Weighted cluster bounds for the Hubbard model on a two-dimensional net with four-rings, hexagons and three sites per cell at n = 7/9

Spin-½ electrons move on an infinite two-dimensional lattice with sites A, B and C in each cell. Each cell's bonds, with the far end's cell offset in brackets, are of two types:
  α: A–B, A–C, A–B(1,0), A–C(1,0)
  β: A–A(1,1)
Coordination numbers are 6 for A, and 2 for B and C.

  H = −Σ_bonds t T_ij + Σ_sites U d_i,

with T_ij = Σ_σ (c†_iσ c_jσ + h.c.), n_i = n_i↑ + n_i↓ and d_i = n_i↑ n_i↓. Here t = 1 and U = 8. There are n = 7/9 electrons per site, or 7/3 per cell, and e is the ground-state energy per site. How well do clusters of 2 to 9 sites, and stars, bound e from below?

Bounds are rounded outwards (lower ones down, upper ones up), and levels are rounded down unless marked “about”. Unless stated otherwise, gaps and percentages come from the printed numbers.

Single bonds. Sharing each site's terms equally among its bonds writes H − μ Σ n_i, with μ = −0.6, as a sum of two-site operators h.
  α, 4 per cell (1 = A, 2 = B): h = −T_12 + (4/3) d_1 + 4 d_2 + 0.1 n_1 + 0.3 n_2. Its covalent and two ionic singlets form [[0.4, −√2, −√2], [−√2, 23/15, 0], [−√2, 0, 4.6]]. With N = 0 to 4 electrons the lowest levels are 0, 0.2 − 0.1√101 ≥ −0.8050, −0.8193, 49/15 − (1/30)√2749 ≥ 1.5189 and 92/15.
  β, 1 per cell (1 = A, 2 = A): h = −T_12 + (4/3)(d_1 + d_2) + 0.1(n_1 + n_2). Its covalent and even ionic singlets form [[0.2, −2], [−2, 23/15]]. The levels are 0, −0.9, 13/15 − (2/3)√10 ≥ −1.2416, 19/30 and 46/15.
A cell has ⟨Σ n_i⟩ = 7/3, so e ≥ [4 × (−0.8193) − 1.2416 − 0.6 × 7/3]/3 ≥ −1.9730.

Stars. Give each site its own terms, with μ = 1, and half of each of its bonds. Its neighbours then enter through a single orbital 2, with hopping ½√(Σt²).
  A: Σt² = 6 × 1², so h = −√1.5 T_12 + 8 d_1 − n_1, with lowest levels 0, −0.5 − 0.5√7 ≥ −1.8229, −2.5350, 2.5 − 0.5√55 ≥ −1.2081 and 6 for N = 0 to 4.
  B and C: Σt² = 2 × 1², so h = −√0.5 T_12 + 8 d_1 − n_1, with lowest levels 0, −0.5 − 0.5√3 ≥ −1.3661, −1.7134, 2.5 − 0.5√51 ≥ −1.0708 and 6 for N = 0 to 4.
So e ≥ [−2.5350 + 2 × (−1.7134) + 1 × 7/3]/3 ≥ −1.2095.

Upper bounds come from trial states. Uncorrelated sites, filled at random so as to minimize just the on-site terms, have energy 0. A Hartree–Fock state in a tripled cell (local spins up to 0.46, a net spin of 0.06 per site, densities that differ by up to 0.27 on equivalent sites) gives e ≤ −0.6433. Separate strips holding 9/10 of the bonds, in matrix-product states of bond dimension 120, give e ≤ −0.7298. A gap is the distance from a lower bound to −0.7298, relative to the energy 0.7298 gained over the uncorrelated sites.

Anderson's clusters. Averaging a ground state over the lattice's symmetries keeps its energy and gives equivalent terms equal means. The equivalent sites are B ~ C. So if a cluster operator h has the same total coefficient, for each type of term, as one cell of H − μ Σ n_i, then 3e − (7/3)μ = ⟨h⟩, which is at least the lowest level λ of h over all sectors of particle number and Sᶻ. Each bound has its own best μ, and a cluster's means refer to a mixture of the lowest states of h with the right density. The table gives the lower bound on e when each total is shared equally, and when the shares are optimized. Sites are named by position, so B10 is site B of cell (1,0).
row | sites | shape | bonds | largest sector | equal weights | optimized | gap | seconds
(a) | A00 B00 A11 | path | 1α 1β | 9 | −1.8525 | −1.6894 | 131% | <0.1
(b) | A00 B00 C00 A11 | star | 2α 1β | 36 | −1.4239 | −1.3147 | 80% | 0.1
(c) | A00 A01 A11 B11 | path | 2α 1β | 36 | −1.4738 | −1.4404 | 97% | 0.1
(d) | A00 A01 A11 B11 C11 | 4-ring, one dangling site | 4α 1β | 100 | −1.1702 | −1.1207 | 54% | 0.3
(e) | A00 A10 B10 C10 A11 A21 | 4-ring, two dangling sites | 4α 2β | 400 | −1.1261 | −1.0904 | 49% | 0.4
(f) | A00 B00 A10 B10 C10 A11 | 4-ring, two dangling sites | 5α 1β | 400 | −1.1553 | −1.0713 | 47% | 0.7
(g) | A00 A10 B10 C10 A11 A21 B21 | 4-ring, two 6-rings | 6α 2β | 1225 | −1.1179 | −1.0580 | 45% | 1
(h) | A00 A01 A11 B11 C11 A21 B21 | 4-ring, three dangling sites | 6α 1β | 1225 | −1.2129 | −1.0642 | 46% | 2
(i) | A00 A10 B10 C10 A11 A21 B21 C21 | two 4-rings, four 6-rings | 8α 2β | 4900 | −1.0325 | −1.0325 | 41% | 2
(j) | A00 A01 A11 B11 C11 B21 C21 A22 | 4-ring, four dangling sites | 6α 2β | 4900 | −1.0862 | −0.9187 | 26% | 6
(k) | A00 A01 A11 B11 C11 A21 B21 C21 A22 | two 4-rings, two dangling sites | 8α 2β | 15876 | −1.0452 | −0.9042 | 24% | 39
With equal weights (h) and (k) each lose to some smaller cluster. Optimized, (j) with 8 sites beats every equal-weight row. At equal size, optimized (j) beats (i) despite having fewer bonds.

Number the sites as listed, from 1. Row (a) has bonds α 12, β 13. Its optimized weights, at μ = 0.52, round to
  h = −4 T_12 − T_13 + 7 d_1 + d_3 + 16 d_2 + 0.11 n_1 − 0.63 n_3 − 1.04 n_2.
With 0, 1, 2, … electrons the lowest levels are about 0.00, −4.62, −6.280, −6.283, −5.54, 4.23, 20.88. The proved minimum gives e ≥ [−6.2833 + 0.52 × 7/3]/3 ≥ −1.6900. A separate certificate, not shown, has less rounded coefficients, and its own minimum over all particle numbers gives −1.6894.

Row (e) has bonds α 13 14 23 24, β 15 26. Its optimized weights, at μ = 1.11, round to
  h = −4(T_13 + T_14 + T_23 + T_24)/4 − (T_15 + T_26)/2 + 6.71(d_1 + d_2)/2 + 1.29(d_5 + d_6)/2 + 16(d_3 + d_4)/2 − 0.94(n_1 + n_2)/2 − 0.17(n_5 + n_6)/2 − 2.22(n_3 + n_4)/2.
The levels are about 0.00, −2.85, −5.06, −5.57, −5.861, −5.861, −5.69, −5.05, −4.16, −1.34, 2.51, 9.62, 17.34. The proved minimum gives e ≥ [−5.8611 + 1.11 × 7/3]/3 ≥ −1.0904.

Row (f) has bonds α 12 14 15 34 35, β 16. Its optimized weights, at μ = 1.2, round to
  h = −0.69 T_12 − 2.41(T_14 + T_15)/2 − 0.9(T_34 + T_35)/2 − T_16 + 6.06 d_1 + 0.88 d_3 + 1.06 d_6 + 2.3 d_2 + 13.7(d_4 + d_5)/2 − 0.81 n_1 − 0.16 n_3 − 0.23 n_6 − 0.43 n_2 − 1.97(n_4 + n_5)/2.
The levels are about 0.00, −2.96, −4.96, −5.55, −6.014, −6.014, −5.976, −5.05, −3.83, −1.79, 2.94, 9.38, 16.80. The proved minimum gives e ≥ [−6.0144 + 1.2 × 7/3]/3 ≥ −1.0715. A separate certificate with less rounded coefficients gives −1.0713.

Row (j) has bonds α 24 25 34 35 36 37, β 13 38. In its certificate, at μ = 0.99, h is the sum over rows of the coefficient times the average of the operators.
operators | equal share | mean at equal shares (uncertified) | optimized coefficient, rounded
T_ij on α bonds, total −4:
  T_24, T_25 | 1/3 | 1.03 | −0.61
  T_34, T_35 | 1/3 | 0.57 | −2.05
  T_36, T_37 | 1/3 | 0.74 | −1.34
d_i on A, total 8:
  d_1, d_8 | 1/2 | 0.01 | 0.36
  d_2 | 1/4 | 0.06 | 0.88
  d_3 | 1/4 | 0.10 | 6.76
d_i on B and C, total 16:
  d_4, d_5 | 1/2 | 0.02 | 11.72
  d_6, d_7 | 1/2 | 0.01 | 4.28
n_i on A, total −0.99:
  n_1, n_8 | 1/2 | 0.82 | −0.04
  n_2 | 1/4 | 0.71 | −0.14
  n_3 | 1/4 | 0.75 | −0.81
n_i on B and C, total −1.98:
  n_4, n_5 | 1/2 | 0.69 | −1.66
  n_6, n_7 | 1/2 | 0.87 | −0.32
The terms that leave no choice add −(T_13 + T_38)/2.
The levels are about 0.00, −2.61, −4.25, −4.67, −5.022, −5.042, −5.066, −5.065, −4.99, −4.84, −4.30, −3.39, −1.50, 0.76, 5.17, 10.88, 18.06. The proved minimum gives e ≥ [−5.0664 + 0.99 × 7/3]/3 = −0.9188. A separate certificate with less rounded coefficients gives −0.9187. Equal weights let ⟨T_24⟩ exceed ⟨T_34⟩ by 0.46, and the optimum brings both to about 0.66.

Reweighting (j) gains 0.1675, or 47% of its gap at equal weights. By the unrounded bounds of separate runs, reweighting only T_ij gives 28% of that gain, only d_i gives 24% and only n_i gives 14%. Reweighting all but T_ij gives 64%, all but d_i gives 41% and all but n_i gives 72%.

The gap 0.1889 of (j) splits among the terms of H by the difference of their uncertified means:
term | coefficient per site | mean in the bound | in the best trial state | part of the gap
T_ij on α bonds | −4/3 | 0.6625 | 0.5915 | 0.095
T_ij on β bonds | −1/3 | 0.6668 | 0.3091 | 0.119
d_i on A | 8/3 | 0.0464 | 0.0397 | −0.018
d_i on B and C | 16/3 | 0.0118 | 0.0105 | −0.007

Result: −0.9042 ≤ e ≤ −0.7298, a gap of 24%. The lower bound comes from row (k), by a separate certificate that is not shown. The best mean-field energy found, −0.6433, is too high by 0.0865 to 0.2609.